Four protons and four neutrons in the 0f7/2 shell with J = 0 and J = 1 pairing: bounds on the lowest I = 14, T = 0 level

Four protons and four neutrons occupy one j = 7/2 orbit, a finite basis of 16 states, as in the simplest model of ⁴⁸Cr on a ⁴⁰Ca core. In MeV,
H = −n₀ − 0.25 n₁,
where n_J counts the pairs of angular momentum J = 0, …, 7 (isospin 1 for even J, 0 for odd). Bound E, the lowest of the two levels with total spin I = 14 and isospin T = 0.

Bounds are rounded outwards (lower ones down, upper ones up). Gaps and percentages come from the printed numbers.

⟨H⟩ depends only on the mean n_J ≥ 0, so minimizing it under any conditions that every state obeys bounds E from below. There are 8·7/2 = 28 pairs, so E ≥ 28·(−1) = −28. Written as a sum over pairs, T² fixes Y = n₀ + n₂ + n₄ + n₆ at T(T + 1)/2 + 3·8·6/8 = 18. Likewise I² fixes X = 2 n₁ + 6 n₂ + 12 n₃ + 20 n₄ + 30 n₅ + 42 n₆ + 56 n₇ at I(I + 1) + 8·6·j(j + 1) = 210 + 756 = 966. These sum rules give −8.34, at n₀ = 25/3, n₆ = 29/3 and n₇ = 10.

The square of the rank-k multipole operator (k = 2, …, 7) can't be negative. Recoupled into pairs, it is G_k = 8 + 2 Σ R_k(J) n_J ≥ 0, with R_k(J) = −8(−1)^J{7/2 7/2 J; 7/2 7/2 k} (a 6j symbol). The isovector one (k ≥ 1) is G′_k = 24 + 2 (Σ_(J even) − 3 Σ_(J odd)) R_k(J) n_J ≥ 0. The SO(5) quasi-spin Casimir gives n₀ = [(8 − v)(14 − v)/4 + t(t + 1)]/8 at seniority v and reduced isospin t. State counting allows (v, t) = (6, 1) and (8, 0), with n₀ = 3/4 and 0, so n₀ ≤ 3/4.

Of these 14 inequalities the minimum violates six. Each step imposes the violated one that raises the bound most. Only the closest runners-up are named, and bounds come from the unrounded minima.
1. Imposing n₀ ≤ 3/4 gives E ≥ −2.23, at n₀ = 3/4, n₁ ≈ 5.90, n₆ = 69/4 and n₇ ≈ 4.10. In its place, G₅ (which was −11) would give −5.05, G₃ (which was −14) would give −5.22 and G′₃ (which was −15) would give −5.79.
2. G₃ = 8 − (462 n₀ + 286 n₁ + 22 n₂ − 186 n₃ − 202 n₄ + 6 n₅ + 238 n₆ − 98 n₇)/231 is −16.8 there. Imposing G₃ ≥ 0 gives E ≥ −1.57, at n₀ = 3/4, n₁ ≈ 3.24, n₄ ≈ 6.52, n₆ ≈ 10.73 and n₇ ≈ 6.76. In its place, G′₂ (which was −26) would give −1.78, G′₇ (which was −5.1) would give −1.94 and G′₄ (which was −0.66) would give −2.20.
3. G′₂ = 24 + (210 n₀ − 510 n₁ + 98 n₂ − 30 n₃ − 70 n₄ + 330 n₅ − 70 n₆ − 294 n₇)/105 is −20.7 there. Imposing G′₂ ≥ 0 gives E ≥ −1.24, at n₀ = 3/4, n₁ = 39/20, n₄ = 336/55, n₅ = 197/65, n₆ ≈ 11.14 and n₇ = 261/52. In its place, G₅ (which was −2.1) would give −1.47.
Now all 14 hold. The linear program's multipliers give a certificate, in which no term after the first is negative in this sector. Using Σ n_J = 28,
H = −99/80 + (1/20) n₂ + (11/140) n₃ + (53/60) (3/4 − n₀) + (11/320) G₃ + (1/64) G′₂ + (7/120) (Y − 18) + (1/336) (X − 966) ≥ −99/80.
Leaving out one group at a time, the linear program falls to −2.23 without seniority, to −1.63 without the odd-rank G_k and to −1.47 without the G′_k, and can spare the even-rank G_k.

Trial states in this sector bound E from above. The best I = 14, T = 0 vector in 5 determinants (8 ms), with n_J ≈ 0.75, 0.54, 1.96, 1.11, 4.76, 2.50, 10.52, 5.85, gives E ≤ −0.883. (A state of greatest G₂ does as well, to two decimals.) The best vector's excess of 0.357 MeV over −1.24 comes from the certificate's terms (multiplier times value in the unrounded state), led by (1/20)·1.96 for n₂ (27%), (1/64)·5.71 for G′₂ (25%), (11/140)·1.11 for n₃ (24%) and (11/320)·2.29 for G₃ (22%). The other 2% is rounding.

For O of the form a†a†a† (T1) or a†a†a (T2), the three-body terms of O†O + OO† ≥ 0 cancel, which leaves 37 matrix conditions on the n_J, of size ≤ 8. Step 3 violates 18, above all T2 at rank 3/2 and isospin 1/2. That one implies −86 n₀ − 73 n₁ + 119 n₂ + 58 n₃ − 22 n₄ + 106 n₅ − 23 n₆ − 13 n₇ ≥ 0, where step 3 has −341, and this cut alone gives −1.08. With all 37, a minimum (uncertified) has n_J ≈ 0.75, 0.61, 1.74, 1.07, 4.87, 2.64, 10.64, 5.68.
conditions | E ≥ | gap | time
sum rules | −8.34 | 746% | <1 ms
linear program | −1.24 | 36% | 1 ms
+ T1 | −0.94 | 5.7% | 20 ms
+ T2 | −0.903 | 2.0% | 40 ms
Gaps to the upper bound are shares of the 1 MeV spread of the pair energies. So −0.903 ≤ E ≤ −0.883 MeV, with the lower bound from the T2 row, whose own certificate isn't printed.

Nearby spins have these numbers of levels, two lower bounds and upper bound.
I | levels | linear program | + T1, T2 | E ≤
8 | 14 | −2.66 | −2.37 | −2.18
9 | 8 | −2.00 | −1.68 | −1.40
10 | 9 | −1.94 | −1.63 | −1.43
11 | 4 | −1.47 | −1.13 | −0.94
12 | 5 | −1.82 | −1.49 | −1.38
13 | 2 | −1.33 | −0.99 | −0.80
14 | 2 | −1.24 | −0.91 | −0.88
16 | 1 | −0.40 | −0.05 | −0.04
A further trial vector, of unrestricted spin, puts the lowest T = 0 level at or below −3.72. Run on all 16 possible spins, listed or not, the linear program proves that it has I = 0, the least bound among the rest being −3.25 at I = 2.